The best shape of cluster for the periodic Anderson model on the triangular bilayer at n = 3/2

Spin-½ electrons move on an infinite two-dimensional lattice with sites A and B in each cell. Each site i also has a second orbital, labelled i′. Each cell's bonds, with the far end's cell offset in brackets, are of two types:
  α: A–A(1,0), B–B(1,0), A–A(0,1), B–B(0,1), A–A(1,1), B–B(1,1), with t = 1
  β (between the layers): A–B, with t = 0.7
Each site has seven bonds.

  H = −Σ_bonds t T_ij + Σ_sites [U₂ d_i′ − v T_ii′],

with T_ij = Σ_σ (c†_iσ c_jσ + h.c.), n_i = n_i↑ + n_i↓ and d_i = n_i↑ n_i↓. Here U₂ = 4 and v = 2. There are n = 3/2 electrons per site, or 3 per cell, and e is the ground-state energy per site.

Which of these clusters of four sites gives the highest lower bound on e? Sites are named by position, so B10 is site B of cell (1,0).
  (a) A00 B00 A01 A10
  (b) A00 B00 A01 B11
  (c) A00 B00 A01 B01
  (d) A00 B00 A01 A11

Bounds are rounded outwards (lower ones down, upper ones up). Gaps come from the printed numbers.

Averaging a ground state over the lattice's symmetries keeps its energy and gives equivalent terms equal means. All sites are equivalent. So if a cluster operator h has the same total coefficient, for each type of term, as one cell of H − μ Σ (n_i + n_i′), then 2e − 3μ = ⟨h⟩, which is at least the lowest level λ of h over all sectors of particle number and Sᶻ. Each bound has its own best μ, and a cluster's means refer to a mixture of the lowest states of h with the right density. A cell has six α bonds and one β bond, so with the sites numbered as listed, equal weights are:
cluster | bonds | shape | weight of a bond (α, β) | of a site
(a) | α 13 14, β 12 | star | 3, 1 | 1/2
(b) | α 13 24, β 12 | path | 3, 1 | 1/2
(c) | α 13 24, β 12 34 | 4-ring | 3, 1/2 | 1/2
(d) | α 13 14 34, β 12 | triangle, one dangling site | 2, 1 | 1/2

Upper bounds come from trial states. Uncorrelated sites, filled at random so as to minimize just the on-site terms, have energy about −2.7093. A Hartree–Fock state in a tripled cell (local spins up to 0.16 per orbital, hardly any net spin) gives e ≤ −3.8345. Separate strips holding 3/7 of the bonds, in matrix-product states of bond dimension 50, give e ≤ −3.4078. A gap is the distance from a lower bound to −3.8345, relative to the energy −2.7093 + 3.8345 = 1.1252 gained over the uncorrelated sites.

Each bound is at its best μ. N lists the particle numbers in one optimal mixture, with uncertified probabilities.
cluster | equal weights | optimized weights | gap | N | seconds
(a) | −6.3027 | −5.6902 | 165% | 5 (0.023), 6 (0.953), 7 (0.024) | 12
(b) | −6.8989 | −6.8982 | 272% | 6 | 10
(c) | −6.8644 | −6.8644 | 269% | 6 | 3
(d) | −5.5795 | −5.2551 | 126% | 6 | 8

Cluster (d) is best either way. Reweighting helps (a) most, by 0.6125.

The weights of (b), at μ = 0, round to
  h = −2.12(T_11′ + T_22′)/2 − 1.88(T_33′ + T_44′)/2 − 6(T_13 + T_24)/2 − 0.7 T_12 + 4.44(d_1′ + d_2′)/2 + 3.56(d_3′ + d_4′)/2 + 0.02(n_1 + n_2)/2 − 0.02(n_3 + n_4)/2 − 0.02(n_1′ + n_2′)/2 + 0.02(n_3′ + n_4′)/2.
With 0, 1, 2, … electrons the lowest levels are about 0.00, −3.65, −7.29, −10.29, −13.29, −13.57, −13.796, −13.68, −13.50, −12.08, −10.61, −8.57, −6.53, −3.20, 0.17, 4.08, 8.00. The proved minimum gives e ≥ −13.7963/2 ≥ −6.8982.

The weights of (a), at μ = 0.04, round to
  h = −3.35 T_11′ − 0.65(T_33′ + T_44′)/2 − 6(T_13 + T_14)/2 − 0.7 T_12 + 6.68 d_1′ + 1.32(d_3′ + d_4′)/2 − 0.32 n_1 + 0.01 n_2 + 0.23(n_3 + n_4)/2 − 0.52 n_1′ + 0.44(n_3′ + n_4′)/2.
The levels are about 0.00, −5.69, −11.20, −11.36, −11.493, −11.499, −11.501, −11.501, −11.501, −11.454, −11.17, −10.57, −9.62, −8.62, −6.49, −0.35, 7.68. The proved minimum gives e ≥ [−11.5012 + 0.04 × 3]/2 = −5.6906. A separate certificate, not shown, has less rounded coefficients, and its own minimum over all particle numbers gives −5.6902.

For (d), at μ = −0.11, h is the sum over rows of the coefficient times the average of the operators.
operators | equal share | mean at equal shares (uncertified) | optimized coefficient, rounded
T_ii′, total −4:
  T_11′ | 1/4 | 0.75 | −1.95
  T_22′ | 1/4 | 1.77 | −0.11
  T_33′, T_44′ | 1/2 | 0.77 | −1.94
T_ij on α bonds, total −6:
  T_13, T_14 | 2/3 | 1.13 | −4.56
  T_34 | 1/3 | 1.20 | −1.44
d_i′, total 8:
  d_1′ | 1/4 | 0.01 | 4.1
  d_2′ | 1/4 | 0.07 | 0.09
  d_3′, d_4′ | 1/2 | 0.01 | 3.81
n_i, total 0.22:
  n_1 | 1/4 | 0.76 | 0.46
  n_2 | 1/4 | 1.25 | 0.07
  n_3, n_4 | 1/2 | 0.75 | −0.31
n_i′, total 0.22:
  n_1′ | 1/4 | 0.62 | −0.01
  n_2′ | 1/4 | 0.67 | 0.03
  n_3′, n_4′ | 1/2 | 0.60 | 0.2
The terms that leave no choice add −0.7 T_12.
The levels are about 0.00, −4.44, −8.87, −9.49, −9.92, −10.168, −10.181, −10.174, −10.08, −9.82, −9.28, −7.79, −5.87, −3.38, −0.71, 3.59, 8.88. The proved minimum gives e ≥ [−10.1809 − 0.11 × 3]/2 ≥ −5.2555. A separate certificate with less rounded coefficients gives −5.2551. Equal weights let ⟨T_22′⟩ exceed ⟨T_11′⟩ by 1.02, and the optimum brings both to about 1.00.

The gap 1.4206 of (d) splits among the terms of H by the difference of their uncertified means:
term | coefficient per site | mean in the bound | in the best trial state | part of the gap
T_ii′ | −2 | 1.00255 | 1.26072 | −0.5163
T_ij on α bonds | −3 | 1.03078 | 0.45689 | 1.7217
T_ij on β bonds | −0.35 | 0.74212 | 0.40026 | 0.1197
d_i′ | 4 | 0.02553 | 0.04941 | 0.0955

Two shapes can share H, each adding its own λ. Pairing (d) with (a) gains nothing at this precision. No other pair was tried.

Result: −5.2551 ≤ e ≤ −3.8345, a gap of 126%. The lower bound comes from the separate certificate for cluster (d).

With U₂ set to zero, the optimized bounds become (a) −5.8390, (b) −6.9759, (c) −6.9459 and (d) −5.4665, so the lead is unchanged.